Coupled CH₃ tops in N-bromodimethylamine

In N-bromodimethylamine (SMILES CN(C)Br), top 1 is a CH₃ on N and top 2 a CH₃ on N. Let φᵢ be top i's angle from the potential's minimum, right-handed about the bond that points out to it. With pᵢ = −i∂/∂φᵢ, yᵢ = 1 − cos 3φᵢ and sᵢ = sin 3φᵢ, the model on the torus is, in cm⁻¹,

H = 5.36p₁² + 5.36p₂² − 0.03p₁p₂ + 874y₁ + 874y₂ + 11y₁y₂ − 53s₁s₂.

The potential was fitted to MP2/def2-TZVP energies of relaxed structures (rms error 20 cm⁻¹), and the kinetic terms come from the moments of inertia; the rounded numbers define H. Each pᵢ is conserved modulo 3. Let E(σ₁,σ₂) be the lowest level with pᵢ ≡ σᵢ, and bound E(0,0), E(1,0), E(1,1) and E(1,−1) well enough to order them. All claims are about this model, not about experiment.

Bounds, including derived ones and the separated tops' levels, are rounded outwards (lower ones down, upper ones up), unless marked ≈. The percentage comes from the printed numbers.

First separate the tops, using −0.03p₁p₂ ≥ −0.015(p₁² + p₂²), 11y₁y₂ ≥ 0 and −53s₁s₂ ≥ −26.5(s₁² + s₂²). Then H ≥ h₁ + h₂, with h₁ = 5.345p₁² + 874y₁ − 26.5s₁² and h₂ the same for top 2. Plane waves with a bounded tail give their two lowest levels from below: h₁ has 138.001 and 408.642 for σ = 0, and 138.001 and 408.642 for σ = ±1. The sum of the two tops' lowest levels bounds a sector's lowest level. The smaller sum with one top excited, β, bounds its next level.

In every sector the separable bound is 276.002, and β = 546.643.

Against the upper bound E(0,0) ≤ 284.200306 found below, this is 8.20 too low (2.9% of E(0,0), in 300 ms), whereas the product state closest to the last Ritz vector below gives E(0,0) ≤ 284.298, 0.098 higher. Switching on one coupling at a time (uncertified), −0.03p₁p₂ moves the level by −0.00027 and leaves a slack of 0.39; 11y₁y₂ moves the level by 0.076 and leaves a slack of 0.077; −53s₁s₂ moves the level by −0.11 and leaves a slack of 7.7.

In waves with pᵢ = σᵢ + 3kᵢ, the diagonal is the kinetic energy plus 1759, and the elements for a step in (p₁, p₂) are −442.5 for ±(3, 0), −442.5 for ±(0, 3), 16 for ±(3, 3) and −10.5 for ±(3, −3). Keep |kᵢ| ≤ M. The Ritz vector's mean and variance, evaluated exactly, go into Temple's inequality with β. In the table it first beats the separable bound at M = 4, where it is 284.746 − 937.14/(546.643 − 284.746) ≈ 281.17 for E(0,0). Differences between sectors are taken before the levels' bounds are rounded.

M | E(0,0) | E(1,0) − E(0,0) | E(1,1) − E(1,−1) | time
1 | no bound | no bound | no bound | 7 ms
2 | [120, 337] | [−220, 219] | [−230, 230] | 10 ms
3 | [257, 292] | [−36, 35] | [−39, 39] | 20 ms
4 | [281.1, 284.8] | [−4.1, 3.7] | [−4.8, 4.8] | 50 ms
5 | [284.01, 284.23] | [−0.27, 0.22] | [−0.33, 0.33] | 80 ms
6 | [284.1936, 284.2010] | [−0.010, 0.008] | [−0.013, 0.013] | 90 ms
7 | [284.20016, 284.20032] | [−0.00023, 0.00016] | [−0.00031, 0.00031] | 100 ms
8 | [284.200303, 284.200306] | [−3.3×10⁻⁶, 2.3×10⁻⁶] | [−4.8×10⁻⁶, 4.8×10⁻⁶] | 200 ms
9 | [284.200305, 284.200306] | [0.81×10⁻⁷, 1.34×10⁻⁷] | [−4.9×10⁻⁸, 4.9×10⁻⁸] | 200 ms
10 | [284.200305, 284.200306] | [1.1369×10⁻⁷, 1.1405×10⁻⁷] | [−3.5×10⁻¹⁰, 3.5×10⁻¹⁰] | 400 ms
11 | [284.200305, 284.200306] | [1.1391×10⁻⁷, 1.1393×10⁻⁷] | [−1.7×10⁻¹², 1.7×10⁻¹²] | 400 ms
12 | [284.200305, 284.200306] | [1.1391×10⁻⁷, 1.1392×10⁻⁷] | [−7×10⁻¹⁵, 7×10⁻¹⁵] | 500 ms
13 | [284.200305, 284.200306] | [1.1391×10⁻⁷, 1.1392×10⁻⁷] | [−2.9×10⁻¹⁷, 0.5×10⁻¹⁷] | 700 ms

The sign of E(1,0) − E(0,0) is fixed at M = 9 and the sign of E(1,1) − E(1,−1) stays open. The splitting E(1,0) − E(0,0) is 3.4149 to 3.4153 kHz. For independent tops the splittings would add; here the mean of E(1,±1) departs from that by an amount in [−0.2×10⁻¹⁷, 3.9×10⁻¹⁷].

Gaps and ratios use the printed bounds unless stated. Intermediate decimals and uncertified values are each rounded from full precision. The conclusions use the row M = 13.